A lower bound from overlapping impurity models for tropolone in the Hubbard model

The molecule is C₇H₆O₂, with the SMILES O=C1C=CC=CC=C1O. Its nine heavy atoms, numbered in that order, have one π orbital each, and the nine bonds are 1–2–…–9 and 2–8. The Hamiltonian is H = −t Σ hᵢⱼ + Σ εᵢnᵢ + U Σ nᵢ↑nᵢ↓, where hᵢⱼ = Σσ (c†ᵢσ cⱼσ + h.c.) hops along a bond. Here t = 1 and U = 3, so energies are in units of t. The site energy εᵢ is −1 on oxygen 1, −3.5 on oxygen 9, and 0 elsewhere.

We bound E₀, the lowest energy of this finite lattice model with 10 π electrons, by writing H as small impurity models plus free electrons.

Bounds are rounded outwards (lower ones down, upper ones up, after a tiny safety margin that can shift even round values). Gaps and their percentages come from the printed numbers.

The Hückel levels are −3.811, −2.126, −1.618, −1.184, −0.659, 0.514, 0.618, 1.810 and 1.956, so 10 free electrons close a shell below a gap of 1.173. The best determinant found, which breaks spin symmetry with |n↑ − n↓| up to 0.62, gives −9.823 and a Lanczos vector of spin 0 over 15,876 determinants gives E₀ ≤ −10.822. The difference, 0.999, serves as the correlation energy.

Let P be the spin-summed density matrix of free electrons at a temperature τ, with the two-electron atom 9 raised by U/2. For τ = 0.5, the best of seven tried for single atoms, the chemical potential is −0.09 and the occupations, each rounded from its full value, are 1.99, 1.95, 1.91, 1.77, 1.47, 0.43, 0.39, 0.04 and 0.03. In P, atom i is tied to just one other orbital, its bath fᵢ ∝ Σ Pᵢⱼcⱼ over j ≠ i. Since 3n↑n↓ = 1.5(n − 1)² + 1.5(n − 1), we take from H, for each atom, the two-orbital piece 1.5(nᵢ − 1)² − vΣσ(c†ᵢσfᵢσ + h.c.) + a(nᵢ − 1) + b(Σσ f†ᵢσfᵢσ − 1), with fᵢ normalized. What remains has no interaction, and the lowest energies of all the parts add up to a lower bound, although the fᵢ overlap. A piece's lowest energy is taken over all electron numbers. Below, fᵢ is row i of 100P, rounded and without its smallest entries; v, a and b are tuned; and the slack is the piece's mean in the trial state less its bound.

atom | fᵢ ∝ | v | a | b | energy ≥ | slack
1 | 51c₂ − 9c₄ − 8c₃ − 8c₇ − 5c₈ + 3c₅ + 3c₆ − 3c₉ | 0.43 | −1.1 | −0.18 | −0.4774 | 0.064
2 | 51c₁ + 50c₃ + 45c₈ − 9c₅ − 8c₆ − 8c₉ + 6c₇ + 4c₄ | 0.64 | −0.14 | −0.47 | −0.7457 | 0.112
3 | 57c₄ + 50c₂ − 11c₆ − 8c₁ − 7c₇ + 6c₈ − 6c₉ + 3c₅ | 0.39 | −0.25 | −0.2 | −0.3323 | 0.112
4 | 57c₃ + 56c₅ − 11c₇ − 9c₁ − 8c₈ + 4c₂ + 3c₆ + 3c₉ | 0.5 | −0.27 | −0.35 | −0.5007 | 0.081
5 | 56c₄ + 56c₆ − 10c₈ − 9c₂ + 3c₁ + 3c₃ + 3c₇ + 3c₉ | 0.44 | −0.24 | −0.29 | −0.4065 | 0.095
6 | 57c₇ + 56c₅ − 11c₃ − 8c₂ − 6c₉ + 5c₈ + 3c₁ + 3c₄ | 0.48 | −0.26 | −0.33 | −0.4688 | 0.088
7 | 57c₆ + 53c₈ − 11c₄ − 10c₉ − 8c₁ − 7c₃ + 6c₂ + 3c₅ | 0.47 | −0.29 | −0.31 | −0.4526 | 0.088
8 | 53c₇ + 45c₂ + 38c₉ − 10c₅ − 8c₄ + 6c₃ − 5c₁ + 5c₆ | 0.45 | −0.18 | −0.31 | −0.4260 | 0.118
9 | 38c₈ − 10c₇ − 8c₂ − 6c₃ − 6c₆ − 3c₁ + 3c₄ + 3c₅ | 0 | −1.5 | 0 | −0.0001 | 0.003

The 9 pieces add up to at least −3.8101. H's one-body matrix less theirs has eigenvalues e = −2.197, −0.177, 0.212, 0.347, 0.350, 0.352, 0.355, 1.411 and 1.515, and the remainder is Σ e(n − 1) over those orbitals, plus Σεᵢ + (U/2)(10 − 9) = −3. With 10 electrons Σ e(n − 1) is at least −5.098, so E₀ ≥ −3 − 5.098 − 3.8101 = −11.9081. The 9 pieces' slacks add up to 0.761, which is 70% of the 1.0861 between this and the upper bound. The pieces take so much hopping that the gap at the Fermi level shrinks from 1.173 to almost nothing in the remainder.

With P unrounded, τ sets how far the baths reach. A piece can also be a bond with its baths (orthogonalized to it and each other), any one-body terms and tuned shares of U. Each bound is found and verified in about 0.2 s for atoms and 0.9 s for bonds, and gaps are shares of the correlation energy.

τ | neighbours' share of Σ Pᵢⱼ², i ≠ j | E₀ ≥ from 9 atoms | gap | E₀ ≥ from 9 bonds | gap
0.1 | 82% | −12.270 | 145% | −11.344 | 52%
0.2 | 85% | −12.168 | 135% | −11.347 | 53%
0.3 | 89% | −12.018 | 120% | −11.318 | 50%
0.5 | 95% | −11.883 | 106% | −11.222 | 40%
0.7 | 98% | −11.903 | 108% | −11.170 | 35%
1 | 99% | −11.984 | 116% | −11.173 | 35%
2 | 99.9% | −12.116 | 130% | −11.244 | 42%

At τ = 0.7, the 11 connected triples with their baths (up to six orbitals, 29 s) give E₀ ≥ −10.973, a gap of 15%. Without baths, the bounds and gaps are −15.236 (442%) for atoms, −13.714 (289%) for bonds, −12.204 (138%) for triples and −11.337 (52%) for connected sets of four. At best, −10.973 ≤ E₀ ≤ −10.822.